A sum of squares for spinless fermions on a graph of six sites and eight bonds

The c are fermion operators, and n = c†c. There are N particles. Enclose the lowest eigenvalue E₀ of
  (a) H = 3n₁n₂ + 3n₁n₃ + 4n₂n₄ + 4n₂n₅ + 4n₃n₄ + 4n₃n₅ + 3n₄n₆ + 3n₅n₆ − (3c†₁c₂ + 3c†₁c₃ + c†₂c₄ + c†₂c₅ + c†₃c₄ + c†₃c₅ + 3c†₄c₆ + 3c†₅c₆ + h.c.); N = 4
  (b) H = n₁n₂ + n₁n₃ + n₂n₄ + n₂n₅ + n₃n₄ + n₃n₅ + n₄n₆ + n₅n₆ − (c†₁c₂ + c†₁c₃ + 2c†₂c₄ + 2c†₂c₅ + 2c†₃c₄ + 2c†₃c₅ + c†₄c₆ + c†₅c₆ + h.c.); N = 2

Bounds are rounded outwards (lower ones down, upper ones up). Unless stated otherwise, percentages come from the rounded numbers as printed.

(a) The aim is to write the energy as a constant plus squares A†A, whose means cannot be negative. H is unchanged by complex conjugation and the site permutations (1 6)(2 4 3 5) and (2 3). Average the ground state over the group that these generate, and write ≃ between operators that then have equal means. Then H ≃ −24c†₁c₂ − 8c†₂c₄ + 12n₁n₂ + 16n₂n₄. Take
  A₁ = 4c₁ − c₂ + 3c₅ − c₆ + 4n₃c₄ − 5n₄c₂ − 8n₄c₃
    A₁†A₁ = 16n₁ + n₂ + 9n₅ + n₆ + 35n₂n₄ + 80n₃n₄ − (4c†₁c₂ − 12c†₁c₅ + 4c†₁c₆ + 3c†₂c₅ − c†₂c₆ + 3c†₅c₆ − 16n₃c†₁c₄ + 4n₃c†₂c₄ − 12n₃c†₄c₅ + 4n₃c†₄c₆ + 20n₄c†₁c₂ + 32n₄c†₁c₃ − 48n₄c†₂c₃ + 15n₄c†₂c₅ − 5n₄c†₂c₆ + 24n₄c†₃c₅ − 8n₄c†₃c₆ + h.c.) ≃ 17n₁ + 10n₂ − 14c†₁c₂ + 26c†₁c₄ − 8c†₁c₆ − 6c†₂c₄ + 115n₂n₄ + 58n₂c†₁c₄ − 86n₂c†₃c₄ − 112n₄c†₁c₂ + 120n₄c†₂c₃
  A₂ = 14c†₁ + 10c†₂ + 10c†₃ + c†₄ + 2n₃c†₅ − 4n₄c†₃
    A₂†A₂ = 397 − 196n₁ − 100n₂ − 96n₃ − 65n₄ + 64n₃n₄ − 4n₃n₅ − (140c†₁c₂ + 140c†₁c₃ + 14c†₁c₄ + 100c†₂c₃ + 10c†₂c₄ + 6c†₃c₄ + 20c†₃c₅ + 28n₃c†₁c₅ + 20n₃c†₂c₅ + 2n₃c†₄c₅ − 56n₄c†₁c₃ − 40n₄c†₂c₃ − 8n₄c†₃c₅ + h.c.) ≃ 397 − 196n₁ − 261n₂ − 560c†₁c₂ − 28c†₁c₄ − 200c†₂c₃ − 72c†₂c₄ + 60n₂n₄ − 56n₂c†₁c₄ − 24n₂c†₃c₄ + 112n₄c†₁c₂ + 76n₄c†₂c₃
  A₃ = c†₆ − n₅c†₆
    A₃†A₃ = 1 − n₅ − n₆ + n₅n₆ ≃ 1 − n₁ − n₂ + n₁n₂
  A₄ = 2c†₂c†₃ + 7c†₂c†₄ − 7c†₃c†₄ (a Q condition, as squares of pairs c†c† are called)
    A₄†A₄ = 102 − 53n₂ − 53n₃ − 98n₄ + 4n₂n₃ + 49n₂n₄ + 49n₃n₄ + (49c†₂c₃ − 14c†₂c₄ − 14c†₃c₄ + 14n₂c†₃c₄ + 14n₃c†₂c₄ − 49n₄c†₂c₃ + h.c.) ≃ 102 − 204n₂ + 98c†₂c₃ − 56c†₂c₄ + 4n₂n₃ + 98n₂n₄ + 56n₂c†₃c₄ − 98n₄c†₂c₃
  (Σn − 4) ≃ −4 + 2n₁ + 4n₂, whose mean is 0
Let W = A₁†A₁ + A₂†A₂ + 288A₃†A₃ + 2A₄†A₄ + 237(Σn − 4), and compare it with the energy term by term:
operator | coefficient in W | in 24H
c†₁c₂ | −14 − 560 = −574 | −576
c†₂c₄ | −6 − 72 + 2·(−56) = −190 | −192
n₁n₂ | 288 | 288
n₂n₄ | 115 + 60 + 2·98 = 371 | 384
n₁ | 17 − 196 + 288·(−1) + 237·2 = 7 | 0
c†₁c₄ | 26 − 28 = −2 | 0
c†₁c₆ | −8 | 0
n₄c†₁c₂ | −112 + 112 = 0 | 0
n₂c†₁c₄ | 58 − 56 = 2 | 0
n₂ | 10 − 261 + 288·(−1) + 2·(−204) + 237·4 = 1 | 0
n₄c†₂c₃ | 120 + 76 + 2·(−98) = 0 | 0
n₂c†₃c₄ | −86 − 24 + 2·56 = 2 | 0
c†₂c₃ | −200 + 2·98 = −4 | 0
n₂n₃ | 2·4 = 8 | 0
1 | 397 + 288 + 2·102 + 237·(−4) = −59 | 0
So 24H ≃ W + 59 − 7n₁ − n₂ − 2c†₁c₂ + 2c†₁c₄ + 8c†₁c₆ + 4c†₂c₃ − 2c†₂c₄ − 8n₂n₃ + 13n₂n₄ − 2n₂c†₁c₄ − 2n₂c†₃c₄. As ⟨W⟩ ≥ 0 and products of n's have means in [0, 1] and the other terms in [−½, ½], E₀ ≥ (59 − 7 − 1 − 1 − 1 − 4 − 2 − 1 − 8 − 1 − 1)/24 = 4/3 ≥ 1.3333.

For an upper bound, take the state (unnormalized; a ket lists its sites' occupations, and its own creation operators stand in the order of those sites):
  6|110110⟩ + 5|110101⟩ − 5|110011⟩ − 6|101110⟩ − 5|101101⟩ + 5|101011⟩ − 6|011110⟩ − 6|011101⟩ + 6|011011⟩ on sites 1, 2, 3, 4, 5 and 6, with ⟨c†₁c₂⟩ = ⟨c†₁c₃⟩ = ⟨c†₄c₆⟩ = ⟨c†₅c₆⟩ = 12/35, ⟨c†₂c₄⟩ = ⟨c†₂c₅⟩ = ⟨c†₃c₄⟩ = ⟨c†₃c₅⟩ = 0, ⟨n₁n₂⟩ = ⟨n₁n₃⟩ = ⟨n₄n₆⟩ = ⟨n₅n₆⟩ = 43/140, ⟨n₂n₄⟩ = ⟨n₂n₅⟩ = ⟨n₃n₄⟩ = ⟨n₃n₅⟩ = 19/40
This gives −24·(12/35) = −288/35 from the hopping and 12·(43/140) + 16·(19/40) = 79/7 from the interaction. So ⟨H⟩ = 107/35 ≤ 3.0572.

Hence 1.3333 ≤ E₀ ≤ 3.0572, a gap of 21% of the energy that the trial state gains by hopping (8.229). Numerically (uncertified) E₀ ≈ 2.8596, so the lower bound has 89% of the slack. Of the unrounded lower bound's slack in the ground state, in shares rounded to add up, the squares in turn hold 30%, 6%, 3%, 0%, and the leftover terms 61%.

(b) Average as before. Then H ≃ −8c†₁c₂ − 16c†₂c₄ + 4n₁n₂ + 4n₂n₄. Take
  A₁ = c₁ − c₂ − c₃ + c₄ + c₅
    A₁†A₁ = n₁ + n₂ + n₃ + n₄ + n₅ − (c†₁c₂ + c†₁c₃ − c†₁c₄ − c†₁c₅ − c†₂c₃ + c†₂c₄ + c†₂c₅ + c†₃c₄ + c†₃c₅ − c†₄c₅ + h.c.) ≃ n₁ + 4n₂ − 4c†₁c₂ + 4c†₁c₄ + 4c†₂c₃ − 8c†₂c₄
  A₂ = c†₂ + c†₃ + c†₄ + c†₅ + c†₆
    A₂†A₂ = 5 − n₂ − n₃ − n₄ − n₅ − n₆ − (c†₂c₃ + c†₂c₄ + c†₂c₅ + c†₂c₆ + c†₃c₄ + c†₃c₅ + c†₃c₆ + c†₄c₅ + c†₄c₆ + c†₅c₆ + h.c.) ≃ 5 − n₁ − 4n₂ − 4c†₁c₂ − 4c†₁c₄ − 4c†₂c₃ − 8c†₂c₄
  A₃ = n₅n₆
    A₃² = n₅n₆ ≃ n₁n₂
Let W = A₁†A₁ + A₂†A₂ + 4A₃²:
operator | in W | in H
c†₁c₂ | −4 − 4 = −8 | −8
c†₂c₄ | −8 − 8 = −16 | −16
n₁n₂ | 4 | 4
n₂n₄ | 0 | 4
n₁ | 1 − 1 = 0 | 0
c†₁c₄ | 4 − 4 = 0 | 0
n₂ | 4 − 4 = 0 | 0
c†₂c₃ | 4 − 4 = 0 | 0
1 | 5 | 0
So H ≃ W − 5 + 4n₂n₄. Thus E₀ ≥ −5.

For an upper bound, fill the orthogonal orbitals (−4, −1, −1, 1, 1, 4) and (1, 2, 2, 2, 2, 1). Then γᵢⱼ = ⟨c†ᵢcⱼ⟩ is the sum of vᵢvⱼ/|v|² over the orbitals v, so γ₁₁ = γ₆₆ = 1/2, γ₂₂ = γ₃₃ = γ₄₄ = γ₅₅ = 1/4, γ₁₂ = γ₁₃ = γ₄₆ = γ₅₆ = 2/9, γ₂₄ = γ₂₅ = γ₃₄ = γ₃₅ = 7/36. By Wick's theorem, ⟨nᵢnⱼ⟩ = γᵢᵢγⱼⱼ − γᵢⱼ², so ⟨n₁n₂⟩ = ⟨n₁n₃⟩ = ⟨n₄n₆⟩ = ⟨n₅n₆⟩ = 49/648, ⟨n₂n₄⟩ = ⟨n₂n₅⟩ = ⟨n₃n₄⟩ = ⟨n₃n₅⟩ = 2/81. This gives −8·(2/9) − 16·(7/36) = −44/9 from the hopping and 4·(49/648) + 4·(2/81) = 65/162 from the interaction. So ⟨H⟩ = −727/162 ≤ −4.4876.

Hence −5 ≤ E₀ ≤ −4.4876, a gap of 10% of the energy that the trial state gains by hopping (4.889). Numerically E₀ ≈ −4.5136, so the lower bound has 95% of the slack. The squares hold 16%, 11%, 58%, and the leftover terms 15%.